Three electrons on a ring with a lattice of two wells

Three electrons (ħ = m = 1) move in the continuum on a ring of circumference 8, with −4 ≤ x ≤ 4, in the potential v(x) = −cos(πx/2). They have the softened Coulomb repulsion w(r) = 1/√(r² + 1) along the chord r = (8/π)|sin(πΔx/8)|. E is the lowest doublet without flux. What does a flux Φ of half a quantum do?

Bounds, including those on w and one-electron levels, are rounded outwards (lower ones down, upper ones up). Gaps come from the printed numbers.

The lowest one-electron levels are:
Φ | orbital | free wavenumber | energy to first order in v | certified at least
0 | 1 | 0 | 0 + 0 | −0.330
0 | 2, 3 | ±(1/4)π | 0.308 + 0 ± 0.500 | −0.275, 0.686
0 | 4, 5 | ±(1/2)π | 1.234 + 0 ± 0 | 1.166, 1.494
½ | 1, 2 | ±(1/8)π | 0.077 + 0 ± 0 | −0.304, −0.304
½ | 3, 4 | ±(3/8)π | 0.694 + 0 ± 0 | 0.852, 0.852
Dropping w gives E ≥ −2 × 0.330 − 0.275 = −0.935, and w ≥ w(8/π) ≥ 0.365 for each of three pairs raises that to 0.160.

A preliminary trial state gives E ≤ 0.65. Bazley's inequality w ≥ P[P(w + c)⁻¹P]⁻¹P − c holds for any projection P and shift c > 0. If P keeps the orbital products with energy under the cutoff 0.65 + 3c, all others stay at or above 0.65, and a finite matrix gives the bound. Projected singly, the pairs in the orbitals (1,1,2), even or odd under exchange, would trade means for harmonic means:
pair | number | ⟨w⟩ | 1/⟨1/(w + 0.3)⟩ − 0.3
(1,1) even | 1 | 0.599 | 0.541
(1,2) odd | 1.5 | 0.603 − 0.214 ≈ 0.389 | 0.387
(1,2) even | 0.5 | 0.603 + 0.214 ≈ 0.817 | 0.792
First order is about −0.935 + 0.599 + 1.5 × 0.389 + 0.5 × 0.817 ≈ 0.656. The cutoff 1.55 keeps 18 doublets and gives 0.640. The best trial state's main configurations in the first eight orbitals have these uncertified weights.
orbitals | energy | in that matrix's lowest state | in the best trial state
(1,1,2) | −2 × 0.330 − 0.275 = −0.935 | 0.9965 | 0.9951
(1,2,5) | −0.330 − 0.275 + 1.494 = 0.889 | 0.0017 | 0.0023
(2,3,3) | −0.275 + 2 × 0.686 = 1.097 | 0.0009 | 0.0010
(1,3,4) | −0.330 + 0.686 + 1.166 = 1.522 | 0.0009 | 0.0010
(2,4,4) | −0.275 + 2 × 1.166 = 2.057 | left out | 0.0002
all others | – | under 0.0005 | 0.0004

Rayleigh–Ritz gives upper bounds, and gaps are relative to w's effect, 1.58.
c | cutoff | states | lower | upper | gap | time
0.3 | 1.55 | 18 | 0.6400 | 0.6491 | 0.58% | 40 ms
1 | 3.65 | 55 | 0.6458 | 0.6478 | 0.13% | 40 ms
2 | 6.65 | 136 | 0.64692 | 0.64717 | 0.016% | 60 ms
5 | 15.65 | 508 | 0.6470905 | 0.6470974 | 0.00044% | 0.21 s
At the fixed cutoff 6.65, c = 0.1 gives 0.64632, c = 1 gives 0.64678, c = 2 gives 0.64692 and c = 2.2 gives only the omitted states' 6.65 − 3 × 2.2 = 0.05. Altogether 0.6470905 ≤ E ≤ 0.6470974.

The same method encloses the other states.
state | bound without w | main orbitals and weight | lower | upper | minus E
lowest quartet at Φ = 0 | 0.081 | (1,2,3), over 99% | 1.4853363 | 1.4853378 | [0.8382389, 0.8382473]
lowest doublet at Φ = ½ | −0.912 | degenerate | 0.6740333 | 0.6740390 | [0.0269359, 0.0269485]
lowest quartet at Φ = ½ | 0.244 | degenerate | 1.6546835 | 1.6546850 | [1.0075861, 1.0075945]
The flux raises the ground state by between 0.0269359 and 0.0269485. The ground state is a doublet at both fluxes.

Other repulsions give:
w | ground state at Φ = 0 | at Φ = ½ | shift
0.1/√(r² + 1) | doublet [−0.77503, −0.77502] | doublet [−0.75221, −0.75220] | [0.02281, 0.02283]
0.25/√(r² + 1) | doublet [−0.53684, −0.53683] | doublet [−0.51332, −0.51331] | [0.02351, 0.02353]
0.5/√(r² + 1) | doublet [−0.14087, −0.14086] | doublet [−0.11621, −0.11619] | [0.02465, 0.02468]
1.5/√(r² + 1) | doublet [1.42945, 1.42947] | doublet [1.45866, 1.45867] | [0.02919, 0.02922]